Stability against breakup of an exciton on a neutral double donor with hole mass 1.5 and electron mass 1

Five point charges move in continuous three-dimensional space, with H = Σ pᵢ²/2mᵢ + Σᵢ<ⱼ qᵢqⱼ/rᵢⱼ and ħ = 1. Particles 1 to 5 have charges +2, +1, −1, −1, −1 and masses ∞, 1.5, 1, 1, 1. E is the bottom of the spectrum. No exclusion principle is imposed, as if identical particles were bosons or all had different internal states. Labels such as 13 name groups of particles. Is there a bound state, and by how much?

All bounds are rounded outwards (lower ones down, upper ones up), with T and the required −V rounded up. Percentages come from the printed numbers and, except the first trial function's, are rounded down.

By the HVZ theorem the continuum starts at the lowest breakup into two fragments. A trial energy proves binding only against lower bounds on those. A fragment with no attraction counts as 0, and a pair with attraction −g/r and ν = 1/mᵢ + 1/mⱼ has −g²/(2ν). Triples are bounded below by a verified local energy (Barta) or by their pairs, and quadruples by a splitting into triples. Upper bounds come from Gaussians or from their own breakups. Rounded outwards:
13, 14, 15: g = 2, ν = 1, energy −2
23, 24, 25: g = 1, ν = 5/3, energy −0.3
123, 124, 125: [−2.0031, −2.0000], not shown to be below its pair 13
134, 135, 145: [−2.9118, −2.9037], at least 45% below its pair 13
234, 235, 245: [−0.3156, −0.3136], at least 4.5% below its pair 23
1234, 1235, 1245: [−2.9388, −2.9037]
1345: [−3.1742, −3.0511]
2345: [−0.4508, −0.3136]

The breakups, up to symmetry, are:
fragments | their charges | energy
134 + 25 | 0, 0 | [−3.2118, −3.2037]
1345 + 2 | −1, +1 | [−3.1742, −3.0511]
1234 + 5 | +1, −1 | [−2.9388, −2.9037]
234 + 15 | −1, +1 | [−2.3156, −2.3136]
123 + 45 | +2, −2 | [−2.0031, −2.0000]
2345 + 1 | −2, +2 | [−0.4508, −0.3136]
345 + 12 | −3, +3 | 0
The lowest is 134 + 25.

A first trial function is exp(−Σ aᵢⱼrᵢⱼ²), with a₁₃ = a₁₄ = a₁₅ = 0.48, a₂₃ = a₂₄ = a₂₅ = 0.032 and the rest zero. Its kinetic energy is (3/2)Σaν ≈ (3/2)(3 × 0.48 × 1 + 3 × 0.032 × 5/3) ≈ 2.40. Each ⟨1/r⟩ is √(8/(πΩ)), where Ω is the pair's resistance in a network of conductances aᵢⱼ: Ω₁₂ = 11.11, Ω₁₃ = Ω₁₄ = Ω₁₅ = 1.997, Ω₂₃ = Ω₂₄ = Ω₂₅ = 11.72, Ω₃₄ = Ω₃₅ = Ω₄₅ = 3.906. The potential energy is 2 × 0.4788 − 6 × 1.129 − 3 × 0.4661 + 3 × 0.8074 ≈ −4.79. The total, about −2.39, is 26% short of −3.2118.

Sums of such Gaussians, symmetrized and with every aᵢⱼ locally optimized as a random search adds terms, under a growing cap on their widths, give in ball arithmetic the upper bounds U. Margins are relative, and rounded down.
Gaussians | U | margin below −3.2118 | below −3.2037 (no proof) | seconds
1 | −2.98 | −7.22% | −6.99% | 0.02
4 | −3.30 | 2.74% | 3.00% | 0.1
12 | −3.37 | 4.92% | 5.19% | 0.7
35 | −3.3954 | 5.71% | 5.98% | 2.4
100 | −3.3986 | 5.81% | 6.08% | 7.9
300 | −3.3990 | 5.82% | 6.09% | 43

U first passes −3.2118 with four Gaussians. The system is bound, by at least 0.187. A separate splitting of H into triples gives E ≥ −4.007, so the binding energy is at most 0.804.

In the last trial state (⟨1/r⟩ is rounded so as to raise the energy, and ⟨r⟩ is uncertified):
pairs | qᵢqⱼ | ⟨1/r⟩ | ⟨r⟩ | ⟨r⟩ of the pair alone
12 | +2 | 0.51535 | 2.39 | –
13, 14, 15 | −2 | 1.4073 | 1.20 | 0.750
23, 24, 25 | −1 | 0.54471 | 2.49 | 2.50
34, 35, 45 | +1 | 0.74977 | 1.85 | –
Its potential energy is thus V ≤ −6.7979, and its kinetic energy is found to be T ≤ 0.23884/m₂ + 1.0800/m₃ + 1.0800/m₄ + 1.0800/m₅. For other masses the same state, best dilated, gives E ≤ −V²/(4T). That proves binding if it's below each breakup whose fragments don't have opposite charges, since a 1/r tail binds any that do. For a fragment of three or more, lighter particles keep the lower bound, and ones f times as heavy at worst multiply it by f. For example:
change | T | E ≤ | those breakups ≥ | verdict
m₂ × 0.5 | 3.5585 | −3.246 | −3.127 (134 + 25) | bound
m₂ × 0.9 | 3.4170 | −3.380 | −3.200 (134 + 25) | bound
m₂ × 1.1 | 3.3848 | −3.413 | −3.224 (134 + 25) | bound
m₂ × 2 | 3.3197 | −3.480 | −3.287 (134 + 25) | bound
m₃ × 0.5 | 4.4793 | −2.579 | −3.212 (134 + 25) | undecided
m₃ × 0.9 | 3.5193 | −3.282 | −3.212 (134 + 25) | bound
m₃ × 1.1 | 3.3011 | −3.499 | −3.503 (134 + 25) | undecided
m₃ × 2 | 2.8593 | −4.040 | −6.124 (134 + 25) | undecided
m₃, m₄ and m₅ × 0.5 | 6.6393 | −1.740 | −3.100 (134 + 25) | undecided
m₃, m₄ and m₅ × 0.9 | 3.7593 | −3.073 | −3.194 (134 + 25) | undecided
m₃, m₄ and m₅ × 1.1 | 3.1047 | −3.721 | −3.521 (134 + 25) | bound
m₃, m₄ and m₅ × 2 | 1.7793 | −6.492 | −6.253 (134 + 25) | bound
At the original masses it's enough that −V ≥ 6.6085 > √(4 × 3.3993 × 3.2118). The repulsions add up to at most 3.281 and can only raise thresholds, so they could all be 5.7% stronger.